Forces and potentials from energy bounds for ¹A₁, ³T₂ and ¹T₂ in He₄⁶⁺ (regular tetrahedron, R = 1.25 bohr)

Two electrons move in the continuum around fixed nuclei: He(1), He(2), He(3) and He(4) form a regular tetrahedron of edge R, where R = 1.25. In atomic units Ĥ = h₁ + h₂ + 1/r₁₂, with h = −∇²/2 − 2/r_He(1) − 2/r_He(2) − 2/r_He(3) − 2/r_He(4). Energies omit the nuclear repulsion, 6·4/1.25 = 19.2. The point group is Td, with He(1) at (0.44, 0.44, 0.44), He(2) at (−0.44, −0.44, 0.44), He(3) at (0.44, −0.44, −0.44) and He(4) at (−0.44, 0.44, −0.44). In each of the sectors ¹A₁ (totally symmetric), ³T₂ (transforming like z) and ¹T₂, the levels are E₀ ≤ E₁ ≤ …, with each multiplet counted once. What does an enclosure of E₀ prove about the exact state?

Bounds are rounded outwards (lower ones and ρ down, upper ones up), and the factor 2λ + 2c − s is rounded up. Relative widths come from the printed numbers.

Certified lower bounds on the levels of h include −7.970 (1a₁), −5.858 (1t₂), −3.680 (2a₁), −3.473 (2t₂) and −2.744 (3t₂). Their sums bound the levels of Ĥ, as the repulsion is positive. Bazley's projection, 1/r₁₂ ≥ (Q r₁₂ Q)⁻¹ with Q spanned by the pairs of 39 orbitals, restores part of it:

sector | some low configurations without repulsion | Bazley's E₀ ≥ | Bazley's E₁ ≥
¹A₁ | (1a₁)² −15.940, (1t₂)² −11.716, 1a₁ 2a₁ −11.650 | −14.840 | −10.932
³T₂ | 1a₁ 1t₂ −13.828, 1a₁ 2t₂ −11.443, 1a₁ 3t₂ −10.714 | −13.042 | −10.769
¹T₂ | 1a₁ 1t₂ −13.828, (1t₂)² −11.716, 1a₁ 2t₂ −11.443 | −12.729 | −10.902

A normalized ψ of K correlated Gaussians has λ = ⟨Ĥ⟩ and r = (Ĥ − λ)ψ. Even with half its kinetic energy, h is certified to stay above −9.9. So with T the electrons' kinetic energy and any s > 0, Ĥ + c ≥ (T + s)/2 for c = 19.8 + s/2. Given ρ ≤ E₁ and μ ≥ ⟨r|(Ĥ + c)⁻¹|r⟩, the weighted Temple inequality bounds λ − E₀ by ε = μ(ρ + c)/(ρ − λ). Where Bazley's bound on E₀ is closer, ε is the distance to that. The part χ of ψ orthogonal to the exact state lies above ρ and has ⟨χ|Ĥ − E₀|χ⟩ ≤ ε, so ‖χ‖² ≤ b = ε/(ρ − λ) and ⟨χ|T|χ⟩ ≤ τ = 2ε + (2λ + 2c − s)b. By hydrogen's inequality ⟨χ|1/r|χ⟩ ≤ ‖χ‖‖∇χ‖, its 1/r₁₂ is at most √(bτ), and its Σ1/r over both electrons twice that. For an operator A ≥ 0, √⟨A⟩ obeys the triangle inequality, so the exact mean lies between the two values (√⟨ψ|A|ψ⟩ ± √⟨χ|A|χ⟩)², once the larger is divided by 1 − b. Each step is rounded outwards, with μ covering the rounding of λ, and each ± has one more unit in its last digit for the rounding of the root before it. Each Σ1/r is averaged over equivalent centres.

¹A₁ has ρ = −10.932, s = 5 and c = 22.3. Some smaller bases give:

K | λ | μ | ε | b | τ | √(T in ψ) ± √τ | exact T
8 | −14.7989 | 0.00715 | 0.0211 | 0.00546 | 0.0969 | 2.012 ± 0.313 | [2.8, 5.5]
16 | −14.80152 | 0.000993 | 0.00292 | 0.000755 | 0.0134 | 2.013 ± 0.117 | [3.59, 4.55]
32 | −14.801853 | 0.000103 | 0.000303 | 7.83×10⁻⁵ | 0.00139 | 2.0129 ± 0.0374 | [3.90, 4.21]

At K = 64 (73 s), λ = −14.8018875 and μ = 9.95×10⁻⁶. Rounding up, ε = 0.0000293, b = 0.0000293/3.8698875 = 7.58×10⁻⁶, τ = 2·0.0000293 + 10.00·7.58×10⁻⁶ = 0.000135 and √(bτ) = 3.20×10⁻⁵.

A | mean in ψ | its root ± √(bound in χ) | exact mean | relative width
T | 4.05167 | 2.0129 ± 0.0118 | [4.004, 4.100] | 2.4%
1/r₁₂ | 1.069441 | 1.03414 ± 0.00567 | [1.057, 1.082] | 2.3%
Σ1/r_He(1) | 2.490375 | 1.57809 ± 0.00801 | [2.465, 2.516] | 2.0%

³T₂ has ρ = −10.769, s = 5 and c = 22.3. Some smaller bases give:

K | λ | μ | ε | b | τ | √(T in ψ) ± √τ | exact T
16 | −13.0282 | 0.00295 | 0.0138 | 0.00611 | 0.111 | 2.346 ± 0.335 | [4.0, 7.3]
32 | −13.02944 | 0.000344 | 0.00176 | 0.000779 | 0.0141 | 2.346 ± 0.120 | [4.9, 6.1]
64 | −13.029577 | 4.96×10⁻⁵ | 0.000254 | 0.000113 | 0.00204 | 2.3464 ± 0.0453 | [5.29, 5.73]

At K = 128 (96 s), λ = −13.0295916 and μ = 8.77×10⁻⁶. Rounding up, ε = 0.0000448, b = 0.0000448/2.2605916 = 1.99×10⁻⁵, τ = 2·0.0000448 + 13.55·1.99×10⁻⁵ = 0.000360 and √(bτ) = 8.47×10⁻⁵.

A | mean in ψ | its root ± √(bound in χ) | exact mean | relative width
T | 5.50574 | 2.3464 ± 0.0191 | [5.41, 5.60] | 3.5%
1/r₁₂ | 0.778811 | 0.88250 ± 0.00922 | [0.762, 0.796] | 4.4%
Σ1/r_He(1) | 2.41427 | 1.5538 ± 0.0132 | [2.373, 2.456] | 3.4%

¹T₂ has ρ = −10.902, s = 5 and c = 22.3. Some smaller bases give:

K | λ | μ | ε | b | τ | √(T in ψ) ± √τ | exact T
16 | −12.6698 | 0.00665 | 0.0429 | 0.0243 | 0.433 | 2.318 ± 0.660 | [2.7, 9.1]
32 | −12.67241 | 0.000981 | 0.00632 | 0.00357 | 0.0636 | 2.318 ± 0.254 | [4.2, 6.7]
64 | −12.672759 | 0.000138 | 0.000889 | 0.000503 | 0.00896 | 2.3183 ± 0.0948 | [4.94, 5.83]

At K = 128 (96 s), λ = −12.672802 and μ = 2.56×10⁻⁵. Rounding up, ε = 0.000165, b = 0.000165/1.770802 = 9.32×10⁻⁵, τ = 2·0.000165 + 14.26·9.32×10⁻⁵ = 0.00166 and √(bτ) = 0.000394.

A | mean in ψ | its root ± √(bound in χ) | exact mean | relative width
T | 5.37458 | 2.3183 ± 0.0409 | [5.18, 5.57] | 7.3%
1/r₁₂ | 1.05502 | 1.0271 ± 0.0200 | [1.014, 1.097] | 7.9%
Σ1/r_He(1) | 2.38780 | 1.5453 ± 0.0282 | [2.30, 2.48] | 7.5%

The total energy E is E₀ ∈ [λ − ε, λ] plus the centres' own 19.2. The virial theorem gives the force on a uniform stretch, −R dE/dR = E + ⟨T⟩:

state | E | E + ⟨T⟩ | dE/dR | the frame tends to
¹A₁ | [4.3980, 4.3982] | [8.4020, 8.4982] | [−6.799, −6.721] | expand
³T₂ | [6.1703, 6.1705] | [11.5803, 11.7705] | [−9.42, −9.26] | expand
¹T₂ | [6.5270, 6.5272] | [11.7070, 12.0972] | [−9.68, −9.36] | expand

The exact means are ordered (with chains of overlapping ones in braces) as follows.
T: ¹A₁ < {¹T₂, ³T₂}
1/r₁₂: ³T₂ < {¹T₂, ¹A₁}
Σ1/r_He(1): {¹T₂, ³T₂, ¹A₁}, where ³T₂ lies below ¹A₁